¹⁸⁶Pb in the i13/2–p3/2–f5/2–p1/2 shell model with a contact force, spin 0

¹⁸⁶Pb is modelled as four neutrons outside an inert ¹⁸²Pb core, in the finite basis of the orbits 0i13/2, 2p3/2, 1f5/2 and 2p1/2 at ε = 0, 0.7, 1 and 1.6 MeV. They interact only through the contact force −C b³ δ(r₁ − r₂), for oscillator orbitals of length b, with C = 60 MeV. Bound E, the lowest of the 23 levels with spin I = 0 and either parity.

Bounds are rounded outwards (lower ones down, upper ones up). Gaps come from the printed numbers, and each set of other percentages is rounded to sum to 100%, counting any unlisted rest.

Some diagonal elements of the interaction V, in MeV:
i13/2–i13/2, J = 0, 2, 4, 6, 8, 10, 12: −2.82, −0.69, −0.38, −0.24, −0.17, −0.11, −0.07
i13/2–p3/2, J = 5…8: −0.36, 0, −0.12, 0
i13/2–f5/2, J = 4…9: 0, −0.07, 0, −0.15, 0, −0.38
p3/2–p3/2, J = 0, 2: −1.74, −0.35
p3/2–f5/2, J = 1…4: 0, −0.11, 0, −0.37
f5/2–f5/2, J = 0, 2, 4: −1.55, −0.36, −0.15
Between J = 0 pairs in i13/2, p3/2, f5/2, p1/2, V ≈ [−2.82, −0.76, −1.11, −0.54; −0.76, −1.74, −0.79, −1.23; −1.11, −0.79, −1.55, −0.56; −0.54, −1.23, −0.56, −0.87].

Average over all determinants of (i13/2)⁴. Pair counts times means of the unrounded V are 6·(−0.217) for i13/2–i13/2. With Σε = 0, this centroid, taken without regard to spin, is −1.30.

H is the sum over 6 pairs of V + (ε₁ + ε₂)/3, whose lowest eigenvalues are at least −4.087 (J = 0⁺), −1.396 (J = 0⁺), −1.080 (J = 2⁺) and −0.470 (J = 4⁺). So E ≥ 6·(−4.087) ≥ −24.53. By Yang's bound one pair state holds at most 4·24/(2·26) = 24/13 pairs, so filling the multiplets gives E ≥ (24/13)·(−4.087) + (24/13)·(−1.396) + (30/13)·(−1.080) ≥ −12.62.

Minimizing ⟨H⟩ over two-body density matrices that obey necessary conditions gives a lower bound. Coupled to good angular momentum, the matrix has 67 entries, with ⟨I²⟩ = 0. D, Q and G require ⟨O†O⟩ ≥ 0 for O = aa, a†a† and a†a, and T1 and T2 require ⟨O†O + OO†⟩ ≥ 0 for a†a†a† and a†a†a, in blocks labelled by the rank and parity of O. Where a row's optimum clearly violates a block not yet imposed, one is named.
conditions | blocks, largest size | E ≥ | gap | violated eigenvalue | time
D | 15, 6 | −18.628 | 190% | G(1⁺): −0.62 | 30 ms
DQ | 30, 6 | −18.628 | 190% | G(1⁺): −0.62 | 50 ms
DG | 35, 9 | −7.296 | 0.20% | T2(9/2⁺): −0.0046 | 90 ms
DQG | 50, 9 | −7.296 | 0.20% | T2(9/2⁺): −0.0046 | 0.1 s
+T1 | 80, 16 | −7.296 | 0.20% | T2(9/2⁺): −0.0046 | 0.3 s
+T2 | 115, 50 | −7.285 | 0.017% | – | 2 s
From above, seniority 0 (9 states, 4 ms) gives −7.284 and diagonalization in the better parity sector (534 states, 20 ms) gives −7.284. So −7.285 ≤ E ≤ −7.284 MeV, with the lower bound from the +T2 row, whose own certificate isn't printed. Gaps to that upper bound are shares of 5.984 MeV, the trial state's gain below the centroid.

Of DQG's 20 G blocks, these matter most. Listed, from unrounded values, are the lowest eigenvalue at the DQ optimum, the MeV lost if the block is dropped, its squares' value in the trial state, and the main transitions in its leading square (where that is well determined).
block | eigenvalue | loss | value | transitions
(1⁺) | −0.62 | 0.70 | <0.001 | –
(9⁺) | −0.06 | 0.12 | <0.001 | 100% i13/2→i13/2
(3⁺) | −0.62 | 0.061 | <0.001 | 81% i13/2→i13/2, 6% p3/2→p3/2, 5% p1/2→f5/2

The orbits' occupations (uncertified), and the number of pairs in the fullest J = 0 state:
optimum | i13/2 | p3/2 | f5/2 | p1/2 | pairs
DQ | 1.53 | 1.23 | 0.75 | 0.49 | 4.89
DQG | 2.96 | 0.47 | 0.43 | 0.13 | 1.82
+T1 | 2.96 | 0.47 | 0.43 | 0.13 | 1.82
+T2 | 2.95 | 0.48 | 0.44 | 0.13 | 1.82
seniority 0 | 2.94 | 0.48 | 0.44 | 0.13 | 1.82
diagonalization | 2.95 | 0.48 | 0.44 | 0.13 | 1.82

The lowest level of each of these spins, with the same H, has these two lower bounds and upper bound:
I | DQG | +T2 | E ≤
0 | −7.30 | −7.29 | −7.28
2 | −7.26 | −7.22 | −4.42
4 | −7.17 | −7.03 | −3.99
6 | −7.02 | −6.72 | −3.82
8 | −6.81 | −6.29 | −3.74
10 | −6.41 | −5.74 | −3.69
Above the I = 0 level, I = 2 lies at 0.06 to 2.87, I = 4 lies at 0.25 to 3.30 and I = 6 lies at 0.56 to 3.47 MeV, and I = 8 and 10 lie above it too.